Lower bounds from smaller clusters, for t p d̄ π⁻

Four point charges move in continuous three-dimensional space, with H = Σ pᵢ²/2mᵢ + Σᵢ<ⱼ qᵢqⱼ/rᵢⱼ and ħ = 1. Particles 1 to 4 are t, d̄, p, π⁻, with charges +1, −1, +1, −1 and masses 26.58, 17.75, 8.88, 1.321 in muon masses, so that energies are in muonic hartree. Only Coulomb forces act, and nothing decays. E is the bottom of the spectrum, at zero total momentum. Labels such as 12 name groups of particles. Bound E by splitting H.

Bounds are rounded outwards (lower ones down, upper ones up), with the hydrogen molecules' inverse masses rounded down. Gaps, and percentages of them, come from the printed numbers.

If H is split into pieces, E is at least the sum of their ground energies. An attraction −g/r with kinetic energy νk²/2, where the momentum k is conjugate to the separation, has the ground energy −g²/(2ν). An isolated pair has ν = 1/mᵢ + 1/mⱼ:
attracting pairs | g | ν | energy alone
12 | 1 | 1/26.58 + 1/17.75 | −5.321
14 | 1 | 1/26.58 + 1/1.321 | −0.6292
23 | 1 | 1/17.75 + 1/8.88 | −2.959
34 | 1 | 1/8.88 + 1/1.321 | −0.5750

Drop the repulsions (13, 24) and divide each particle's kinetic energy equally among its attractions. Rounded down, the pairs get ν₁₂ = 0.04698; ν₁₄ = 0.3973; ν₂₃ = 0.08447; ν₃₄ = 0.4348, so E ≥ −½[1/0.04698 + 1/0.3973 + 1/0.08447 + 1/0.4348] ≥ −18.971. Better, particle 1 gives all to 12; 2 gives all to 12; 3 gives all to 23; 4 gives 0.5 to 14 and 0.5 to 34. Then ν₁₂ = 0.09396; ν₁₄ = ν₃₄ = 0.3785; ν₂₃ = 0.1126, and E ≥ −½[1/0.09396 + 2 × 1/0.3785 + 1/0.1126] ≥ −12.404.

At zero total momentum p₁ can be eliminated, and any combination Σcₙpₙ with cⱼ − cᵢ = 1 (and c₁ = 0) is conjugate to the separation of i and j. A semidefinite program picks
k₁₂ = p₂ + 0.61p₃ + 0.41p₄, ν₁₂ = 0.0904
k₁₄ = 0.02p₂ + 0.05p₃ + p₄, ν₁₄ = 0.416
k₂₃ = −0.14p₂ + 0.86p₃ + 0.22p₄, ν₂₃ = 0.1512
k₃₄ = −0.01p₂ − 0.09p₃ + 0.91p₄, ν₃₄ = 0.425
To three decimals, Σνk² is 0.094p₂² + 0.15p₃² + 0.79p₄² + 0.075p₂·p₃ + 0.074p₂·p₄ + 0.074p₃·p₄, and twice the kinetic energy is 0.094p₂² + 0.15p₃² + 0.795p₄² + 0.075p₂·p₃ + 0.075p₂·p₄ + 0.075p₃·p₄. Unrounded, the latter minus the former is positive semidefinite. So E ≥ −½[1/0.0904 + 1/0.416 + 1/0.1512 + 1/0.425] ≥ −11.217.

A triple can also keep part of a repulsion. Each takes a positive part of the kinetic form, which fixes its three ν (rounded here, with their shares of the isolated values; the rest of each is spent in triples that lack that pair). Its energy is at least inf (hφ)/φ for its Hamiltonian h and any φ > 0 (Barta). Here log φ is a polynomial of 255 terms in compactified distances, and Bernstein expansions verify the infimum. With optimized shares:
124: potential −0.37/r₁₂ − 0.91/r₁₄ + 0.89/r₂₄, with ν₁₂ = 0.03473 (37%), ν₁₄ = 0.21006 (26%), ν₂₄ = 0.11142 (14%). Its pair 12 alone would have −1.971, and the triple is above −1.9894.
123: potential −0.63/r₁₂ − 0.93/r₂₃ + 0.92/r₁₃, with ν₁₂ = 0.05918 (63%), ν₂₃ = 0.12890 (76%), ν₁₃ = 0.06098 (41%). Its pair 23 alone would have −3.355, and the triple is above −3.3837.
234: potential −0.07/r₂₃ − 0.58/r₃₄ + 0.11/r₂₄, with ν₂₃ = 0.03009 (18%), ν₃₄ = 0.44626 (51%), ν₂₄ = 0.29647 (36%). Its pair 34 alone would have −0.3769, and the triple is above −0.3811.
134: potential −0.09/r₁₄ − 0.42/r₃₄ + 0.08/r₁₃, with ν₁₄ = 0.2590 (33%), ν₃₄ = 0.3410 (39%), ν₁₃ = 0.0056 (3.7%). Its pair 34 alone would have −0.2587, and the triple is above −0.2668.
So E ≥ −1.9894 − 3.3837 − 0.3811 − 0.2668 ≥ −6.021.

Alternatively, keep all six forces. At each distance R of its nuclei, a hydrogen molecule's electrons lie above the clamped curve W(R), which includes 1/R and is bounded below separately. Let −ε(s) be the resulting lower bound on the nuclear motion sk²/2 + W, so that ε(0) = 1.1746. Let 2 and 4 play the molecule's electrons, with an inverse mass of at least a = 0.05633, and keep only the relative motion of 1 and 3, whose inverse masses, rounded down, add up to ν = 0.15022. Scaling gives s = ν/a ≥ 2.6, and E ≥ −ε/a = −1.0118/0.05633 ≥ −17.963. Better, give a share θ of the whole potential to this molecule, with a = 0.05633, and the rest to a second, of opposite charges, in which 1 and 3 play the electrons, with inverse mass b = 0.03762. What is left lets the nuclei vibrate with s = (0.15022 − 2b)/a ≥ 1.3 and (0.81333 − 2a)/b ≥ 18. So E ≥ −1.0118θ²/a − 1.0118(1 − θ)²/b, whose maximum, near θ = 0.600, is at least −10.770. The value ε = 1.0118 isn't set by the well, but is all that is proved about W beyond R = 170.

From above, the separately calculated fragments 12 + 34 give E ≤ −5.896, which 200 correlated Gaussians don't improve. Relative to that energy:
pieces | E ≥ | gap | seconds
pairs, equal shares | −18.971 | 222% | –
pairs, tuned shares | −12.404 | 110% | –
pairs, mixed momenta | −11.217 | 90% | 0.05
triples | −6.021 | 2.1% | 140
one hydrogen molecule | −17.963 | 205% | –
two hydrogen molecules | −10.770 | 83% | –
Thus −6.021 ≤ E ≤ −5.896, from the row for triples. Triples close 98% of the gap that pairs leave.

The rest is uncertified. The triples' own trial energies add up to −5.968, so up to about 42% of their gap comes from bounding them, and the rest from the splitting. With the repulsions dropped, the best triples would give about −11.0. The last column is the loss, relative to |E|, of the best splitting without that triple and its copies.
triple | loss without it
124 | 12%
123 | 49%
234 | 0.57%
134 | 0.57%